Li₂⁵⁺ at a bond length of 0.8, lowest πu state: a moment bootstrap for the energy, and which identities to add

An electron moves around two fixed nuclei on the z axis: A, of charge 3, at z = −0.4, and B, of charge 3, at z = 0.4. Its distances are a from A and b from B. E is the lowest level with angular momentum 1 about the z axis. In atomic units, without the constant Coulomb energy between A and B,
  H = −∇²/2 + V, with V = −3/a − 3/b.
A large variational calculation gives E ≈ −3.69981 (computed), and the continuum for this symmetry starts at 0. The task is to prove a lower bound without a basis set.

The configurations are |a − b| ≤ 0.8 ≤ a + b. Let c = (a² + b² − 0.64)/(2ab), the cosine of the angle between the directions to A and B. The lowest state is unique and has no nodes beyond those that its symmetry forces, so it is χ times a function of a and b that is symmetric in a and b, where χ = x + iy. As ∇²χ = 0, ∇²(χf) = χΔf, where Δf = ∇²f + 2∇χ·∇f/χ. Then
  |∇a|² = 1, |∇b|² = 1, ∇a·∇b = c, Δa = 4/a, Δb = 4/b.

Let ψ be the lowest state, ⟨X⟩ the mean of X with weight |ψ|², and g = ∇ ln(ψ/χ). For any function f, ⟨f(H − E)⟩ = 0, which after integrating by parts reads
  ⟨f|g|²/2 + f(V − E) − Δf/4⟩ = 0.
For any vector field Y, integrating by parts gives
  ⟨Y·g + div Y/2⟩ = 0,
where div includes the weight |χ|², so that div(h∇v) = ∇h·∇v + hΔv. Here Y and ∇f must stay bounded near the charges, have no jumps, and grow at most like a power, so that no boundary term is left. The bootstrap keeps a few of these identities, forgets that they come from a wave function, and allows any probability distribution of the configuration and of g that satisfies them. The bound is the lowest energy of any allowed distribution. An identity that this distribution already satisfies can't improve it alone. One that it violates may not either, if other distributions tie with it. To prove a bound, add the identities with multipliers, so that f and Y become sums. Completing the square in g gives
  ⟨f(V − E) − Δf/4 + div Y/2 − |Y|²/(2f)⟩ ≤ 0, provided that f ≥ 0.
So if the function in these brackets is nowhere negative with E₀ in place of E, then (E − E₀)⟨f⟩ ≥ 0, and E ≥ E₀. “Proved” means that this was verified rigorously for all configurations by Bernstein subdivision. Proved bounds are rounded down, and the gaps and their percentages come from the bounds and E as printed. Limits are for ε → 0⁺, and a vanishing probability can still add to a mean that is large there. The distributions are rounded, so they meet even the kept identities only to within about 3% of their terms.

Each round scans a list of 16 simple identities for single additions, taking each f with its matching Y. It also looks for groups, by adding all the identities up to some degree and, if they gain, dropping the least useful in turn. It sets aside additions that gain too little, are numerically doubtful, or would bring more than 6 new identities or 17 in all. Of the rest it keeps the one with the largest estimate of ln(old gap/new gap)/(n + 1), even if another has a better bound. Here n is the number of identities added, and the gap is to the computed E. Any other additions shown are picked afterwards, and only if their bounds are worse and don't nearly tie. The tests on the distributions also come afterwards, and play no part in the choice.

Start with (1) and (2):
  (1) f = 1: ⟨|g|²⟩/2 − 3⟨1/a⟩ − 3⟨1/b⟩ − E = 0.
  (2) Y = ∇a + ∇b: ⟨∇a·g⟩ + ⟨∇b·g⟩ + 2⟨1/a⟩ + 2⟨1/b⟩ = 0.
With f = 1 and Y = 1.5∇a + 1.5∇b, E ≥ −4.5 is proved, which leaves a gap of 0.80 to the computed E.
The allowed distribution with the lowest energy is about this one (computed), which no wave function has:
  probability 1 at a = 2.8, b = 2 (on the axis, on the side of B), with g = −1.5∇a − 1.5∇b
  probability 2.1ε at a = 0.8 + ε, b = ε (at B), with g = −1.5∇a − 1.5∇b

Round 1. Some of the candidate identities, tested on this distribution with E = −4.5:
  (3) f = a + b: ⟨(a + b)|g|²⟩/2 − ⟨1/a⟩ − ⟨1/b⟩ − 6 − 3⟨a/b⟩ − 3⟨b/a⟩ − E⟨a + b⟩ = 0.
    Here the left side is 21.6 − 0.4 − 2.6 − 6.0 − 9.2 − 2.1 + 21.6 ≈ 22.9.
  (4) Y = a∇b + b∇a: ⟨b∇a·g⟩ + ⟨a∇b·g⟩ + 2⟨a/b⟩ + 2⟨b/a⟩ + ⟨c⟩ = 0.
    Here the left side is −6.00 − 8.40 + 6.16 + 1.43 + 1.00 ≈ −5.81.
  (5) f = a² + b²: ⟨(a² + b²)|g|²⟩/2 − 5 − 3⟨a²/b⟩ − 3⟨a⟩ − 3⟨b²/a⟩ − 3⟨b⟩ − E⟨a² + b²⟩ = 0.
    Here the left side is 53.3 − 5.0 − 15.8 − 8.4 − 4.3 − 6.0 + 53.3 ≈ 67.1.
  (6) Y = a²∇b + b²∇a: ⟨b²∇a·g⟩ + ⟨a²∇b·g⟩ + 2⟨a²/b⟩ + 2⟨b²/a⟩ + ⟨ac⟩ + ⟨bc⟩ = 0.
    Here the left side is −12.0 − 23.5 + 10.5 + 2.9 + 2.8 + 2.0 ≈ −17.3.
  (7) Y = a²∇a + b²∇b: ⟨a²∇a·g⟩ + ⟨b²∇b·g⟩ + 3⟨a⟩ + 3⟨b⟩ = 0.
    Here the left side is −23.5 − 12.0 + 8.4 + 6.0 ≈ −21.1.
Adding identities to those kept so far would give (computed):
  (3) and (4): E ≥ −3.78
  (5), (6) and (7): E ≥ −3.82
Keep (3) and (4). Leaving one of them out would give, for example (computed):
  (3) alone: no gain (meaning under about 1% of what is left to gain)
With f = 1 + 0.546a + 0.546b and Y = (1.45 + 1.5b)∇a + (1.45 + 1.5a)∇b, E ≥ −3.777 is proved, which leaves a gap of 0.077.
The allowed distribution with the lowest energy is about this one (computed), which no wave function has:
  probability 0.64 at a = 1.62, b = 0.82 (on the axis, on the side of B), with g = −1.15∇a − 1.66∇b
  probability 0.36 at a = 0.6, b = 0.6 (in the midplane), with g = −1.42∇a − 1.42∇b
  probability 0.042ε at a = 1/ε + 0.8, b = 1/ε (far away, on the axis, on the side of B), with g = −1.37∇a − 1.37∇b

Round 2. Some of the candidate identities, tested on this distribution with E = −3.777:
  (5) as above.
    Here the left side tends to +∞.
  (7) as above.
    Here the left side tends to −∞.
  (6) as above.
    Here the left side tends to −∞.
  (8) Y = a∇a + b∇b: ⟨a∇a·g⟩ + ⟨b∇b·g⟩ + 5 = 0.
    Here the left side is −3.37 − 1.93 + 5.00 ≈ −0.30.
Adding identities to those kept so far would give (computed):
  (5), (6) and (7): E ≥ −3.718
  (8): E ≥ −3.749
Keep (5), (6) and (7). Leaving one of them out would give, for example (computed):
  (5) and (7) alone: E ≥ −3.752
  (5) and (6) alone: E ≥ −3.726
With f = 1 + 0.222a + 0.222b + 0.008a² + 0.008b² and Y = (1.2584 + 0.75b − 0.1a² + 0.08b²)∇a + (1.2584 + 0.75a + 0.08a² − 0.1b²)∇b, E ≥ −3.718 is proved, which leaves a gap of 0.018.
The allowed distribution with the lowest energy is about this one (computed), which no wave function has:
  probability 0.55 at a = 0.93, b = 0.51 (on the side of B), with g = −1.19∇a − 1.5∇b
  probability 0.45 at a = 1.5, b = 1.5 (in the midplane), with g = −1.37∇a − 1.37∇b
  probability 0.0036ε² at a = 1/ε + 0.8, b = 1/ε (far away, on the axis, on the side of B), with g = 1.25∇a + 1.25∇b

Round 3. Some of the candidate identities, tested on this distribution with E = −3.718:
  (8) as above.
    Here the left side is −2.72 − 2.31 + 5.00 ≈ −0.03.
  (9) Y = ab∇a + ab∇b: ⟨ab∇a·g⟩ + ⟨ab∇b·g⟩ + ⟨a(5 + c)⟩/2 + ⟨b(5 + c)⟩/2 = 0.
    Here the left side is −3.08 − 3.12 + 3.39 + 2.75 ≈ −0.06.
  (10) f = a²b + ab²: ⟨(a²b + ab²)|g|²⟩/2 − ⟨a²/b⟩ − 5⟨a⟩/2 − ⟨b²/a⟩ − 5⟨b⟩/2 − 3⟨a²⟩ − 6⟨ab⟩ − ⟨ac⟩ − 3⟨b²⟩ − ⟨bc⟩ − E⟨a²b + ab²⟩ = 0.
    Here the left side tends to +∞.
  (11) Y = a²b∇b + ab²∇a: ⟨ab²∇a·g⟩ + ⟨a²b∇b·g⟩ + 5⟨a²⟩/2 + 5⟨b²⟩/2 + 2⟨abc⟩ = 0.
    Here the left side tends to +∞.
  (12) Y = a²b∇a + ab²∇b: ⟨a²b∇a·g⟩ + ⟨ab²∇b·g⟩ + 6⟨ab⟩ + ⟨a²c⟩/2 + ⟨b²c⟩/2 = 0.
    Here the left side tends to +∞.
Adding identities to those kept so far would give (computed):
  (8): E ≥ −3.7096
  (9): E ≥ −3.7128
  (10), (11) and (12): E ≥ −3.7122
Keep (8). With f = 1 + 0.019a + 0.019b + 0.009a² + 0.009b² and Y = (1.1886 − 0.3a + 0.5b − 0.007a² − 0.01b²)∇a + (1.1886 + 0.5a − 0.3b − 0.01a² − 0.007b²)∇b, E ≥ −3.71 is proved, which leaves a gap of 0.010.
The allowed distribution with the lowest energy is about this one (computed), which no wave function has:
  probability 0.56 at a = 0.93, b = 0.56 (on the side of B), with g = −1.14∇a − 1.42∇b
  probability 0.44 at a = 1.74, b = 1.37 (on the side of B), with g = −1.19∇a − 1.45∇b

Round 4. Some of the candidate identities, tested on this distribution with E = −3.71:
  (13) f = ab: ⟨ab|g|²⟩/2 − ⟨a/b⟩ − ⟨b/a⟩ − 3⟨a⟩ − 3⟨b⟩ − ⟨c⟩/2 − E⟨ab⟩ = 0.
    Here the left side is 4.19 − 1.49 − 0.68 − 3.86 − 2.75 − 0.34 + 4.97 ≈ 0.04.
  (10) as above.
    Here the left side is 11.9 − 1.8 − 3.2 − 0.7 − 2.3 − 5.4 − 8.0 − 1.0 − 3.0 − 0.7 + 13.7 ≈ −0.5.
  (11) as above.
    Here the left side is −3.88 − 5.13 + 4.54 + 2.50 + 2.18 ≈ 0.21.
  (9) as above.
    Here the left side is −3.16 − 3.22 + 3.69 + 2.64 ≈ −0.05.
Adding identities to those kept so far would give (computed):
  (9), (10), (11) and (13): E ≥ −3.7051
  (9) and (13): E ≥ −3.7080
  (9): no gain
Keep (9), (10), (11) and (13). Leaving one of them out would give, for example (computed):
  (10), (11) and (13) alone: E ≥ −3.7089
  (9), (10) and (13) alone: E ≥ −3.7080
With f = 1 + 0.557a + 0.557b − 0.2015a² − 0.44ab − 0.2015b² + 0.1029a²b + 0.1029ab² and Y = (1.37278 + 0.2a + 1.076b − 0.19a² − 0.7ab − 0.15b² + 0.28ab²)∇a + (1.37278 + 1.076a + 0.2b − 0.15a² − 0.7ab − 0.19b² + 0.28a²b)∇b, E ≥ −3.7053 is proved, which leaves a gap of 0.0055.
The allowed distribution with the lowest energy is left out, because once rounded it would make an addition that gains look useless.

Round 5. Some of the candidate identities:
  (14) f = a³ + b³: ⟨(a³ + b³)|g|²⟩/2 − 9⟨a⟩/2 − 9⟨b⟩/2 − 3⟨a³/b⟩ − 3⟨a²⟩ − 3⟨b³/a⟩ − 3⟨b²⟩ − E⟨a³ + b³⟩ = 0.
  (15) Y = a³∇a + b³∇b: ⟨a³∇a·g⟩ + ⟨b³∇b·g⟩ + 7⟨a²⟩/2 + 7⟨b²⟩/2 = 0.
  (16) Y = a³∇b + b³∇a: ⟨b³∇a·g⟩ + ⟨a³∇b·g⟩ + 2⟨a³/b⟩ + 2⟨b³/a⟩ + 3⟨a²c⟩/2 + 3⟨b²c⟩/2 = 0.
Adding identities to those kept so far would give (computed):
  (14) and (15): E ≥ −3.7040
  (16): E ≥ −3.7050
  (12): E ≥ −3.7047
Keep (14) and (15). Leaving one of them out would give, for example (computed):
  (14) alone: E ≥ −3.7050
  (15) alone: no gain
With f = 1 + 0.62635a + 0.62635b − 0.3398a² − 0.35ab − 0.3398b² + 0.055a³ + 0.0773a²b + 0.0773ab² + 0.055b³ and Y = (1.3967 + 0.21a + 1.182b − 0.415a² − 0.6ab − 0.24b² + 0.11a³ + 0.25ab²)∇a + (1.3967 + 1.182a + 0.21b − 0.24a² − 0.6ab − 0.415b² + 0.25a²b + 0.11b³)∇b, E ≥ −3.7042 is proved, which leaves a gap of 0.0044.
One more round was tried, but did not end in a better proved bound.

With 14 identities, the gap is 0.55% of the first one, and 0.12% of the binding energy.